Raising a lower bound a few operators at a time: 4 electrons in 4 orbitals of malononitrile with its C4–N5 bond stretched to 2.25 Å

Malononitrile (C₃H₂N₂, SMILES N#CCC#N, with its heavy atoms numbered from the left), with its C4–N5 bond stretched from 1.14 to 2.25 Å. Its heavy atoms lie in the xy plane. We keep 4 electrons in 4 atom-centred combinations of RHF/6-31G orbitals, and freeze the other 30. They are 1 = p(C4), 2 = p(N5), 3 = pz(N5), 4 = pz(C4).

Let a_p and b_p remove an up and a down electron from orbital p, and E_pq = a_p†a_q + b_p†b_q. Then H = Σ h_pq E_pq + ½ Σ (pq|rs) (E_pq E_rs − δ_qr E_ps) is defined by these rounded integrals, with h_pq = h_qp and (pq|rs) = (qp|rs) = (rs|pq). Any others are set to zero. That can drop small repulsion integrals, apart from their mean field, which we add to h. With that and the rounding, this H is only a model of the active space. Energies are in millihartree.
h11 = −1111, h22 = −1854, h33 = −1881, h44 = −1083, h34 = −15
(11|11) = 572, (11|22) = 230, (11|33) = 224, (11|44) = 528, (22|22) = 659, (22|33) = 605, (22|44) = 224, (33|33) = 687, (33|44) = 222, (44|44) = 605
(12|12) = 3, (14|14) = 30, (23|23) = 34
(11|12) = −14, (11|34) = −6, (22|12) = −16, (22|34) = −4, (33|12) = −15, (33|34) = −5, (44|12) = −13, (44|34) = −7

E₀ is the lowest energy of this finite-basis H for 4 electrons with total spin 0. ⟨H⟩ is linear in the moments γ_pq = ⟨E_pq⟩ and Γ(pq|rs) = ⟨E_pq E_rs⟩ − δ_qr γ_ps, the spin-free one- and two-electron reduced density matrices (RDMs). As H is real, we can take the state to be real, with γ_pq = γ_qp and Γ(pq|rs) = Γ(rs|pq) = Γ(qp|sr). Minimizing ⟨H⟩ over all values of the moments that meet a chosen set of necessary conditions is a semidefinite program, and gives a lower bound (the variational 2-RDM method, or bootstrap).

Our operators are the excitations E_pq, the triplet excitations M_pq = √6 b_p†a_q, the singlet pairs S_pq = b_q a_p + b_p a_q, the triplet pairs T_pq = √6 a_q a_p, the hole pairs S† and T†, and c_p = √2 a_p and c†. The square roots only clear fractions. Averaging a state over all directions of its spin leaves γ and Γ unchanged, so we always do so, for trial states too. Then γ and Γ determine the averages of our operators' products. Normal ordering gives
⟨E_pq†E_rs⟩ = δ_pr γ_qs + Γ(qp|rs)
⟨M_pq†M_rs⟩ = 3δ_pr γ_qs − Γ(qp|rs) − 2Γ(qs|rp)
⟨S_pq†S_rs⟩ = Γ(pr|qs) + Γ(ps|qr)
⟨T_pq†T_rs⟩ = Γ(pr|qs) − Γ(ps|qr)
For holes, add 2δ_pq w_rs + 2δ_rs w_pq − δ_ps w_rq − δ_rq w_ps to each Γ(pq|rs), where w = δ − γ.

The N-representability conditions that we impose are:
- Sum rules, two for the number of electrons and one for the total spin: R = Σ γ_pp − 4, R_pq = Σ_r Γ(pq|rr) − 3γ_pq and V_pq = Σ_r Γ(pr|rq) are zero.
- Box bounds: 0 ≤ γ_pp ≤ 2, 0 ≤ Γ(pp|qq) ≤ 4, and any other γ is within ±1 and Γ within ±2.
- ⟨A†A⟩ ≥ 0 for each single operator A above.
- The square O†O has ⟨O†O⟩ ≥ 0 for every real combination O of the operators in a chosen basis, so that their moment matrix ⟨A†B⟩ is positive semidefinite. It has a block for each type of operator, and the constant 1 counts as type E. Complete blocks give the P (S, T), Q (S†, T†) and G (E, M) conditions.

This H is small enough to diagonalize, so we do that first. To make a trial state, we take the main kets of the exact lowest state, and optimize and round their amplitudes. This trial state, which we don't normalize, gives an upper bound. In its kets, pq creates the singlet pair a_p†b_q† + a_q†b_p†, and pp creates a_p†b_p†.
ψ = 50|12 33⟩ + 26|22 34⟩ + 14|22 33⟩ + 11|11 33⟩ + 9|12 34⟩ + 3|22 44⟩
Its energy is U ≈ −4216.182. The orbitals hold 0.79, 1.21, 1.76 and 0.24 electrons. By the gap we mean U minus the lower bound, and by a gain or loss a rise or fall of the lower bound. We also solve with complete blocks beforehand, and use that bound and E₀ to judge our progress and decide when to stop.

We start with the operators that act on a single orbital:
Complete blocks: c, c†
Block E: 1, E11, E22, E33, E44
Block M: M11, M22, M33, M44
Block S: S11, S22, S33, S44
Block S†: S11†, S22†, S33†, S44†
The bound is then −4346.9.

At each step we look for single operators or small groups that would rule out the current minimizer, and shortlist them, mainly by cheap estimates that use ψ. We try each candidate by solving again, and keep the one that raises the bound most per operator. Those that we show or work through are picked afterwards: the winner, and a sample that favours large gains and violations. Choices are made before rounding, and ties or very near ties are broken arbitrarily. Gains, losses and computed bounds follow from the rounded gaps, so a very small gain or loss shows as zero. Moments, matrix entries, weights and other diagnostics are each rounded from unrounded values, so they can disagree in the last digits, or show as zero when small. Numbers are computed in floating point unless they are called proved. Proved bounds are rounded outwards, and the windows between them come from the printed numbers. By the minimizer we mean the optimal moments, taken near their analytic centre if they aren't unique.

If a square averages to −v at the minimizer, forcing it up to zero should raise the bound by about kv²/2, where k is its stiffness. A new operator often gains more than that, since it allows other squares too. One extra solve gives the stiffness of every square: 1/k = gᵀ(∇²Φ)⁻¹g, where g is the gradient of that average with respect to the independent moments, and Φ = −μ Σ log det is the interior-point solver's barrier, summed over the blocks and scalar inequalities, at the central path's point with μ = gap/200.

Step 1. The gap is 130.7. We try 22 candidates, and show 10.
(a) The minimizer has Γ(34|44) = 2 (0.02 in ψ; coefficient −14 in ⟨H⟩, counting every term with this moment) and Γ(12|44) = −2 (0.13 in ψ; coefficient −26 in ⟨H⟩). For A = E44, B = E43, C = E21 and D = E34,
⟨A†A⟩ = γ44 + Γ(44|44) = 0.53
⟨A†B⟩ = γ34 + Γ(34|44) = 2.88, ⟨B†B⟩ = γ33 + Γ(34|43) = 1.35
⟨A†C⟩ = Γ(12|44) = −2, ⟨B†C⟩ = Γ(12|43) = 0, ⟨C†C⟩ = γ11 + Γ(12|21) = 0.68
⟨A†D⟩ = Γ(34|44) = 2, ⟨B†D⟩ = Γ(34|34) = 0.00, ⟨C†D⟩ = Γ(12|34) = 0, ⟨D†D⟩ = γ44 + Γ(34|43) = 0.42
So O = A − 0.6B + 0.5C − 0.5D has ⟨O†O⟩ = −6.2, against 0.65 in ψ.
Adding E21, E34 and E43 would give the enlarged matrix the lowest eigenvalue −5.5, whose eigenvector's square has stiffness 1.5, which suggests a gain of 23. They gain 66.4, and separately they gain 12.7, 15.3 and 17.8.
(b) The minimizer has Γ(34|44) = 2 (0.02 in ψ; coefficient −14 in ⟨H⟩), γ33 = 1.47, γ34 = 0.88, γ44 = 0.53, Γ(34|43) = −0.11 and Γ(44|44) = 0.00. For O = E44 − 0.9 E43,
⟨O†O⟩ = [γ44 + Γ(44|44)] + 0.81[γ33 + Γ(34|43)] − 1.8[γ34 + Γ(34|44)] = 0.53 + 1.10 − 5.18 = −3.55, against 1.1 in ψ.
Adding E43 would give eigenvalue −3.5 and stiffness 8.1, so we expect 50. It gains 17.8.
(c) The minimizer has Γ(14|42) = −1.41 (−0.07 in ψ; coefficient 0 in ⟨H⟩), Γ(12|44) = −2 (0.13 in ψ; coefficient −26 in ⟨H⟩), γ11 = 0.66, Γ(11|22) = 0.93 and Γ(12|21) = 0.01. For O = M21 − 0.9 M44,
⟨O†O⟩ = [3γ11 − 2Γ(11|22) − Γ(12|21)] + 0.81[3γ44 − 3Γ(44|44)] + 1.8[Γ(12|44) + 2Γ(14|42)] = 0.11 + 1.29 − 8.68 = −7.28, against 0.69 in ψ.
Adding M21 would give eigenvalue −5.3 and stiffness 0.31, so we expect 4.4. It gains 7.1.
Gains from other candidates: E34 → 15.3; M34 → 10.8; S34 → 12.1; S12† → 5.0; S23† and S24† → 3.6; S34† → 2.5; T23† and T24† → 4.1.
We keep E21, E34 and E43.

The dual solution is a certificate: it writes ⟨H⟩ as the bound plus nonnegative terms, such as weighted squares. A term's slack is its value in ψ, so the slacks add up to the gap and show where the bound, or ψ, falls short. In a tight certificate, an operator's square can therefore have a large weight only if the operator nearly annihilates ψ. A certificate's split into squares isn't unique, so squares that we quote in different places can come from different splits.

Step 2. The gap is 64.3. We try 19 candidates, and show 7.
Slack in each block or other part of the certificate, leaving out any that rounds to zero: box bounds 1, single operators 1, E 18, S 1, c 16, c† 27.
The off-diagonal moments that lower the minimizer's energy most, relative to ψ, are Γ(12|33) = 2 (0.85 in ψ; coefficient −30 in ⟨H⟩) and Γ(11|12) = 0.94 (0.16 in ψ; coefficient −28 in ⟨H⟩).
The minimizer has Γ(12|43) = −0.96 (0.07 in ψ; coefficient 0 in ⟨H⟩) and Γ(12|33) = 2 (0.85 in ψ; coefficient −30 in ⟨H⟩). For A = T14, B = T23 and C = T13,
⟨A†A⟩ = Γ(11|44) − Γ(14|41) = 0.13
⟨A†B⟩ = Γ(12|43) − Γ(13|42) = −0.96, ⟨B†B⟩ = Γ(22|33) − Γ(23|32) = 2.85
⟨A†C⟩ = Γ(11|34) − Γ(13|41) = 0.29, ⟨B†C⟩ = Γ(12|33) − Γ(13|32) = 2.50, ⟨C†C⟩ = Γ(11|33) − Γ(13|31) = 2.62
So O = A + 0.7B − 0.6C has ⟨O†O⟩ = −1.3, against 1.0 in ψ.
Adding T13, T14 and T23 would give eigenvalue −0.72 and stiffness 0.18, so we expect less than 0.1. They gain 0.0.
Other candidates:
add | lowest eigenvector of the enlarged matrix | eigenvalue −v | eigenvector's square in ψ | k | kv²/2 | gain
E12 | 0.6 E12 − 0.5 E11 + 0.4 E34 + 0.3 E22 + … | −1.3 | 0.83 | 3.2 | 2.7 | 47.5
M12 | 0.8 M12 − 0.5 M44 + 0.4 M33 + 0.03 M22 + … | −0.69 | 1.3 | 0.053 | <0.1 | 0.0
M21 | 0.8 M21 + 0.3 M11 − 0.3 M22 − 0.3 M44 + … | −2.6 | 0.58 | 0.14 | 0.5 | 15.8
S12 | 0.8 S11 − 0.5 S12 + 0.08 S22 + … | −1.2 | 0.16 | 5.5 | 4.0 | 17.1
S12† | 0.8 S22† + 0.5 S12† + 0.07 S11† + … | −1.2 | 0.16 | 6.8 | 4.9 | 14.0
T13†, T23† | 0.8 T23† + 0.6 T13† | −0.24 | 0.094 | 0.43 | <0.1 | 0.0
We keep E12, which moves an electron from p(N5) to p(C4). The new certificate has E12 in the square of E22 + 0.88 E33 − 0.21 E11 + 0.2 E12 − 2.52 + …, with weight 177, and its cross terms with E12 supply −15 of the coefficient −28 of Γ(11|12) in ⟨H⟩.

Step 3. The gap is 16.82. We try 22 candidates, and show 11.
Slack by part: single operators 1.5, E 11.1, S 0.5, S† 3.7.
(a) The minimizer has Γ(14|42) = −0.33 (−0.07 in ψ; coefficient 0 in ⟨H⟩) and γ11 = 0.73 (0.79 in ψ). For A = M21, B = M11 and C = M44,
⟨A†A⟩ = 3γ11 − 2Γ(11|22) − Γ(12|21) = 0.11
⟨A†B⟩ = −3Γ(11|12) = −0.79, ⟨B†B⟩ = 3γ11 − 3Γ(11|11) = 2.06
⟨A†C⟩ = −Γ(12|44) − 2Γ(14|42) = 0.50, ⟨B†C⟩ = −Γ(11|44) − 2Γ(14|41) = 0.13, ⟨C†C⟩ = 3γ44 − 3Γ(44|44) = 1.26
So O = A + 0.3B − 0.3C has ⟨O†O⟩ = −0.39, against 0.091 in ψ.
Adding M21 would give eigenvalue −0.33 and stiffness 0.083, so we expect less than 0.01. It gains 0.40.
(b) The minimizer has Γ(12|12) = −0.15 (0.04 in ψ; coefficient 3 in ⟨H⟩), Γ(11|12) = 0.26 (0.16 in ψ; coefficient −28 in ⟨H⟩), Γ(11|11) = 0.04, Γ(11|22) = 0.69, Γ(12|21) = 0.68, Γ(12|22) = 0.40 and Γ(22|22) = 0.59. For O = S11 − 0.5 S12 + 0.5 S22,
⟨O†O⟩ = 2Γ(11|11) + 0.25[Γ(11|22) + Γ(12|21)] + 0.5Γ(22|22) − 2Γ(11|12) + 2Γ(12|12) − Γ(12|22) = 0.08 + 0.34 + 0.30 − 0.52 − 0.30 − 0.40 = −0.50, against 0.11 in ψ.
Adding S12 would give eigenvalue −0.34 and stiffness 6.9, so we expect 0.40. It gains 3.27.
(c) The minimizer has Γ(34|44) = 0.22 (0.02 in ψ; coefficient −14 in ⟨H⟩), Γ(33|44) = 0.42 (0.24 in ψ), Γ(34|43) = 0.42 (0.24 in ψ; coefficient 0 in ⟨H⟩), γ44 = 0.42 and Γ(44|44) = 0.00. For O = M34 + 0.4 M44,
⟨O†O⟩ = [3γ44 − 2Γ(33|44) − Γ(34|43)] + 0.16[3γ44 − 3Γ(44|44)] − 2.4Γ(34|44) = 0.00 + 0.20 − 0.53 = −0.33, against 0.069 in ψ.
Adding M34 would give eigenvalue −0.34 and stiffness 0.24, so we expect 0.01. It gains 1.77.
Gains from other candidates: M12 and M21 → 3.32; M12, M21 and M34 → 3.60; M21 and M34 → 1.85; S34 → 2.46; S12† → 2.66; S14† and S23† → 0.00; S14†, S23† and S24† → 0.00; T13†, T14† and T23† → 0.00.
We keep S12, which takes a singlet pair from p(C4) and p(N5). To see why S11 and S12 go together, note that S11|11 33⟩ = S12|12 33⟩. These kets have amplitudes 11 and 50 in ψ, so they cancel in S11 − 0.22 S12. Its square averages to 0.0045 in ψ, against 0.069 for S11 alone. The new certificate has S12 in the square of S11 − 0.25 S12 + 0.22 S22, with weight 18, and its cross terms with S12 supply −18 of the coefficient −28 of Γ(11|12) in ⟨H⟩.

Step 4. The gap is 13.55. We try 19 candidates.
Off the diagonal, the energy is lowered most by γ34 = 0.53 (0.38 in ψ; coefficient −30 in ⟨H⟩), Γ(12|44) = 0.29 (0.13 in ψ; coefficient −26 in ⟨H⟩), Γ(12|22) = 0.43 (0.33 in ψ; coefficient −32 in ⟨H⟩) and Γ(14|41) = −0.12 (−0.02 in ψ; coefficient 30 in ⟨H⟩).
As a check, we then solve for each operator not yet in block M, with these gains: M12 → 0.02; M13 → 0.00; M14 → 0.00; M21 → 0.04; M23 → 0.00; M24 → 0.00; M31 → 0.00; M32 → 0.00; M34 → 0.33; M41 → 0.00; M42 → 0.00; M43 → 0.03.
And for each not yet in block S: S13 → 0.00; S14 → 0.00; S23 → 0.00; S24 → 0.00; S34 → 0.65.
And for each not yet in block S†: S12† → 0.05; S13† → 0.00; S14† → 0.00; S23† → 0.00; S24† → 0.00; S34† → 0.60.
The best of these is also the best of our candidates. We keep S34, which takes a singlet pair from pz(N5) and pz(C4).

Step 5. The gap is 12.90. We try 27 candidates, and show 7.
Terms with most slack, taking at most one from each block: the square of E22 + 0.97 E33 − 0.13 E34 − 2.8 + … with weight 286 has 5.6; the square of S14 with weight 58 has 1.3.
Gains from some candidates: E31, E32 and E41 → 0.00; M13, M14 and M24 → 0.00; M24 and M32 → 0.00; M31, M32 and M42 → 0.00; S13, S14 and S23 → 0.00; S14 and S23 → 0.00; S34† → 0.01.
A larger group can help where its members can't. So when progress is slow, we may also add many of a block's operators at once, and repeatedly drop those that the certificate needs least. Of the groups along the way that are small enough for one step (never over 14) and keep over 15% of the gain that the pruning starts with, we take the one that gains most per operator. Blocks that are hardly violated or lack fewer than four operators are left out. A dash means that the operators added gain too little to be worth pruning, or that pruning left no such group.
block | lowest eigenvalue if complete | missing operators | gain from all | group left by pruning | its gain | per operator
E | −0.28 | 8 | 0.01 | – | – | –
M | −1.2 | 12 | 3.74 | M12, M31, M34, M41, M42 | 2.59 | 0.52
S | −0.53 | 4 | 0.00 | – | – | –
S† | −0.53 | 6 | 0.01 | – | – | –
T | −0.61 | 6 | 0.00 | – | – | –
T† | −0.61 | 6 | 0.00 | – | – | –
We keep M12, M31, M34, M41 and M42.

Step 6. The gap is 10.31. We try 22 candidates, and show 8.
Slack by part: single operators 1.1, E 7.2, M 0.9, S 0.7, S† 0.4.
The minimizer has Γ(14|42) = 0.36 (−0.07 in ψ; coefficient 0 in ⟨H⟩) and Γ(12|44) = 0.31 (0.13 in ψ; coefficient −26 in ⟨H⟩). For A = S14, B = S24 and C = S23,
⟨A†A⟩ = Γ(11|44) + Γ(14|41) = 0
⟨A†B⟩ = Γ(12|44) + Γ(14|42) = 0.67, ⟨B†B⟩ = Γ(22|44) + Γ(24|42) = 0.46
⟨A†C⟩ = Γ(12|43) + Γ(13|42) = −0.12, ⟨B†C⟩ = Γ(22|34) + Γ(23|42) = 0.38, ⟨C†C⟩ = Γ(22|33) + Γ(23|32) = 0.84
So O = A − 0.8B + 0.3C has ⟨O†O⟩ = −1.0, against 0.04 in ψ.
Adding S14, S23 and S24 would give eigenvalue −0.55 and stiffness 6.3, so we expect 1.0. They gain 0.50, though none of them helps alone.
Other candidates:
add | eigenvector | −v | in ψ | k | kv²/2 | gain
E41, E42 | 0.8 E41 − 0.6 E42 | −0.13 | 0.44 | 5.7 | 0.05 | 0.07
M14 | M31 + 0.2 M41 − 0.1 M14 − 0.1 M42 | −0.028 | 0.028 | 150 | 0.06 | 0.14
M21 | 0.7 M21 + 0.6 M34 − 0.2 M33 + 0.2 M44 + … | −1.3 | 0.24 | 0.009 | 0.01 | 0.32
M32 | 0.7 M32 − 0.6 M31 + 0.3 M41 + 0.2 M42 | −0.79 | 0.10 | 0.13 | 0.04 | 0.48
S14, S24 | 0.8 S14 − 0.6 S24 | −0.48 | 0.026 | 6.9 | 0.79 | 0.49
S13†, S23† | 0.8 S23† + 0.6 S13† | −0.48 | 0.026 | 5.1 | 0.59 | 0.47
S34† | 0.9 S22† − 0.3 S34† − 0.2 S33† − 0.2 S44† + … | −0.033 | 0.10 | 1.3 | <0.01 | 0.00
We keep M32, which moves an electron from p(N5) to pz(N5) and flips its spin. Note that M31|12 34⟩ = M32|22 34⟩. These kets have amplitudes 9 and 26 in ψ, so they cancel in M31 − 0.35 M32. Its square averages to 0.0095 in ψ, against 0.069 for M31 alone. The new certificate has M32 in the square of M31 − 0.39 M32 − 0.17 M42, with weight 1.1.

Step 7. The gap is 9.83. We try 22 candidates, and show 10.
Off the diagonal, the energy is lowered most by Γ(12|44) = 0.29 (0.13 in ψ; coefficient −26 in ⟨H⟩), Γ(12|22) = 0.44 (0.33 in ψ; coefficient −32 in ⟨H⟩), Γ(14|41) = −0.12 (−0.02 in ψ; coefficient 30 in ⟨H⟩) and γ34 = 0.47 (0.38 in ψ; coefficient −30 in ⟨H⟩).
add | eigenvector | −v | in ψ | k | kv²/2 | gain
E14, E24, E31 | 0.7 E24 + 0.6 E31 + 0.4 E14 | −0.23 | 0.019 | 0.076 | <0.01 | 0.02
E24, E31 | 0.7 E24 + 0.7 E31 | −0.11 | 0.023 | 0.049 | <0.01 | 0.00
E31, E32 | 0.8 E31 − 0.6 E32 | −0.067 | 0.026 | 6.5 | 0.01 | 0.02
M14, M23 | 0.6 M14 − 0.5 M32 − 0.4 M41 + 0.4 M23 + … | −0.76 | 0.087 | 0.041 | 0.01 | 0.20
M21 | 0.7 M21 + 0.7 M34 − 0.08 M12 − 0.06 M22 + … | −0.22 | 0.032 | 0.36 | 0.01 | 0.34
M23 | 0.7 M32 + 0.6 M41 − 0.2 M23 + 0.07 M31 + … | −0.11 | 0.25 | 0.39 | <0.01 | 0.01
M24 | 0.7 M31 − 0.7 M24 − 0.2 M32 − 0.1 M42 + … | −0.69 | 0.040 | 0.048 | 0.01 | 0.01
S13†, S23†, S24† | 0.6 S13† − 0.6 S23† − 0.5 S24† | −0.075 | 0.012 | 5.2 | 0.01 | 0.23
T14, T23, T24 | 0.8 T14 − 0.5 T24 + 0.2 T23 | −0.11 | 0.036 | 5.6 | 0.03 | 0.04
T13†, T14†, T23† | 0.8 T23† + 0.5 T13† + 0.2 T14† | −0.11 | 0.036 | 5.6 | 0.03 | 0.04
We keep M21, which moves an electron from p(C4) to p(N5) and flips its spin. Note that M21|11 33⟩ = M22|12 33⟩. These kets have amplitudes 11 and 50 in ψ, so they cancel in M21 − 0.22 M22. Its square averages to 0.0067 in ψ, against 0.10 for M21 alone. The new certificate has M21 in the square of M21 − 0.25 M22 − 0.16 M12 − 0.09 M44 + …, with weight 13.

Step 8. The gap is 9.49. We try 25 candidates, and show 8.
Terms with most slack: the square of E22 + 0.94 E33 − 0.11 E21 − 2.71 + … with weight 309 has 6.1.
add | eigenvector | −v | in ψ | k | kv²/2 | gain
E14, E23 | 0.8 E14 + 0.6 E23 | −0.040 | 0.024 | 450 | 0.36 | 0.47
M13 | 0.9 M31 − 0.3 M32 − 0.2 M42 + 0.05 M13 + … | −0.0043 | 0.034 | 53 | <0.01 | 0.00
M14, M23 | 0.6 M14 − 0.5 M32 + 0.4 M23 − 0.4 M41 + … | −1.0 | 0.07 | 0.040 | 0.02 | 0.21
M24 | 0.7 M31 − 0.7 M24 + 0.2 M41 − 0.06 M42 + … | −0.90 | 0.034 | 0.043 | 0.02 | 0.00
M43 | 0.7 M34 − 0.7 M21 + 0.1 M12 − 0.08 M43 + … | −0.014 | 0.021 | 640 | 0.06 | 0.15
S12†, S34† | 0.6 S34† + 0.5 S12† + 0.5 S22† + 0.4 S11† + … | −0.21 | 0.24 | 0.36 | 0.01 | 0.01
T13, T14, T24 | 0.8 T24 − 0.5 T13 − 0.2 T14 | −0.039 | 0.061 | 120 | 0.09 | 0.18
T13†, T24† | 0.8 T13† − 0.6 T24† | −0.032 | 0.074 | 120 | 0.06 | 0.09
We keep E14 and E23. Note that E14|22 34⟩ = −E23|12 33⟩. These kets have amplitudes 26 and 50 in ψ, so they cancel in E14 + 0.52 E23. Its square averages to 0.0039 in ψ, against 0.22 for E14 alone. The new certificate has E23 in the square of E14 + 0.7 E23, with weight 15.

With 15 operators added, the bound is −4225.20 and the gap is 9.02. We stop here, because little is left to gain in this way.

To judge what completing one block would gain, we can add up kv²/2 over the negative eigenvectors that it would have at the last minimizer:
block | lowest eigenvalue | Σ kv²/2 | gain
E | −0.27 | <0.01 | 0.39
M | −0.70 | 0.19 | 0.54
S | −0.032 | 0.07 | 0.15
S† | −0.050 | 0.10 | 0.19
T | −0.14 | 0.19 | 0.22
T† | −0.14 | 0.19 | 0.22
Completing every block, which gives all of P, Q and G, would leave a gap of 8.14. Adding the T1 and T2 conditions as well, ⟨O†O + OO†⟩ ≥ 0 for every cubic O, would leave 4.06.

To see which of the first 7 choices still matter, we take each out of the final basis in turn:
operators | gain when added | loss if removed now
E21, E34, E43 | 66.4 | 69.2
E12 | 47.5 | 16.02
S12 | 3.27 | 0.00
S34 | 0.65 | 0.14
M12, M31, M34, M41, M42 | 2.59 | 3.88
M32 | 0.48 | 0.81
M21 | 0.34 | 0.81

Every eigenstate is also stationary, with ⟨[H, E_pq]⟩ = 0, which is linear in the same moments. For example, [E_pq, E_rs] = δ_qr E_ps − δ_ps E_rq gives
⟨[H, E12]⟩ = 743γ12 + 14Γ(11|11) + 336Γ(11|12) + 2Γ(11|22) + 15Γ(11|33) + 13Γ(11|44) + 2Γ(12|12) + 2Γ(12|21) − 423Γ(12|22) − 381Γ(12|33) − 2Γ(12|34) − 2Γ(12|43) + 304Γ(12|44) − 34Γ(13|23) − 34Γ(13|32) + 30Γ(14|24) + 30Γ(14|42) − 16Γ(22|22) − 15Γ(22|33) − 13Γ(22|44).
This is what the most violated of these conditions would have gained at step 3, where the gap was 16.82 and our choice gained 3.27:
condition | value at the minimizer | gain
⟨[H, E12]⟩ = 0 | 13 | 0.00
⟨[H, E34]⟩ = 0 | −56 | 0.00
Imposing them for all p and q gains 0.00 at that step, 0.01 with the final basis, and 0.00 with complete blocks.

A cheaper search takes the candidate with the highest score per operator at each step, without trying the others. Let −v be the lowest eigenvalue that the candidate's block would have at the minimizer, and s the average in ψ of that eigenvector's square. To offset the factors √6, we divide the violations in blocks M, T and T† by 3 before comparing them. From the same start, each score picks up to 13 operators, and stops sooner if it finds no candidate that fits. These are its picks, and the gap after each:
By the violation v: S34 → 118.6; S12 → 108.7; E34 → 98.7; E21 → 86.3; E12 → 32.3; E43 → 12.90; S34† → 12.89; S14 and S23 → 12.89; E13, E14 and E24 → 12.04; E23 → 11.75.
By the relative violation v/(v + s): S34 → 118.6; M21 → 111.4; E34 → 101.0; S12 → 91.6; M34 → 90.0; E43 → 54.4; E21 → 45.7; S34† → 45.7; E12 → 12.89; M12 → 12.89; S14 and S24 → 12.20; S13 → 11.94.
By their product v²/(v + s): S34 → 118.6; S12 → 108.7; E34 → 98.7; S12† → 88.7; E21 → 84.4; S34† → 83.9; E12 → 31.9; E43 → 12.89; S14 and S23 → 12.89; E31, E32 and E42 → 11.98.
The search above, which also added many operators at once and pruned them, left 9.49 after 13 operators.

For a proof in whole numbers, we take the conditions that we chose, and leave out operators or split blocks wherever that loses little. We then search for whole numbers near their sum-of-squares certificate for 10⟨H⟩, by lattice reduction and simulated annealing, having found nothing good enough for 2⟨H⟩ or 4⟨H⟩. Each Gram matrix Z below is given by its lower triangle. It is positive semidefinite, since in Gaussian elimination every pivot is positive, and so Σ Z_AB ⟨A†B⟩ ≥ 0.

1: 24160
E22: −9019 3372
E33: −8201 3057 2788
E21: 1083 −410 −363 58
E34: 745 −271 −259 22 38
E12: −895 336 302 −42 −25 34
E43: −606 225 207 −26 −20 22 16
Pivots: 24160, 5.2, 0.37, 2.9, 0.95, 0.06, 0.11

E14: 120
E23: 88 65
Pivots: 120, 0.47

M34: 177
M21: 44 130
M22: −4 −42 38
M11: −26 −15 26 26
M12: 17 −19 9 0 7
M44: 10 −18 10 3 5 5
Pivots: 177, 119, 24, 0.34, 0.08, 0.27

M31: 313
M32: −32 11
M41: 48 0 11
M42: −34 4 −5 4
Pivots: 313, 7.7, 0.52, 0.24

S44: 297
S11: 75 34
S34: −23 0 5
S33: 10 0 −2 1
Pivots: 297, 15, 1.0, 0.18

S33†: 168
S22†: 85 51
Pivots: 168, 8.0

Single squares, with |O|² = O†O: 132|S14|² + 60|T12†|²
Sum rules: −4217 R + 2737 R11 − 306 R12 − 171 R22 + 129 R33 + 20 R34 + 2439 R44 + 133 V11 − 64 V12 + 106 V22 + 180 V33 − 8 V34 − 62 V44
Subtract the averages of all these from 10⟨H⟩. For example, these coefficients of 10⟨H⟩ split as follows:
γ34: −300 = −240 (E) − 60 (sum rules)
Γ(11|12): −280 = 90 (M) − 370 (sum rules)
Γ(12|22): −320 = −148 (E) + 198 (M) − 370 (sum rules)
Γ(12|33): −300 = −122 (E) + 128 (M) − 306 (sum rules)
Γ(23|32): 340 = 65 (E) − 11 (M) + 286 (sum rules)
The remainder is −42264 − γ33 + 2Γ(14|42) + Γ(33|44) + 69Γ(44|44), which by the box bounds is at least −42270.
So E₀ ≥ −42270/10. The computed bound was −4225.20, so this shorter proof gives up 1.80.

With the trial state, we have proved −4227.00 ≤ E₀ ≤ −4216.18, a window of 10.82. Our earlier diagonalization gave E₀ ≈ −4217.13, so the lower bound is off by 9.87 and the upper by 0.95.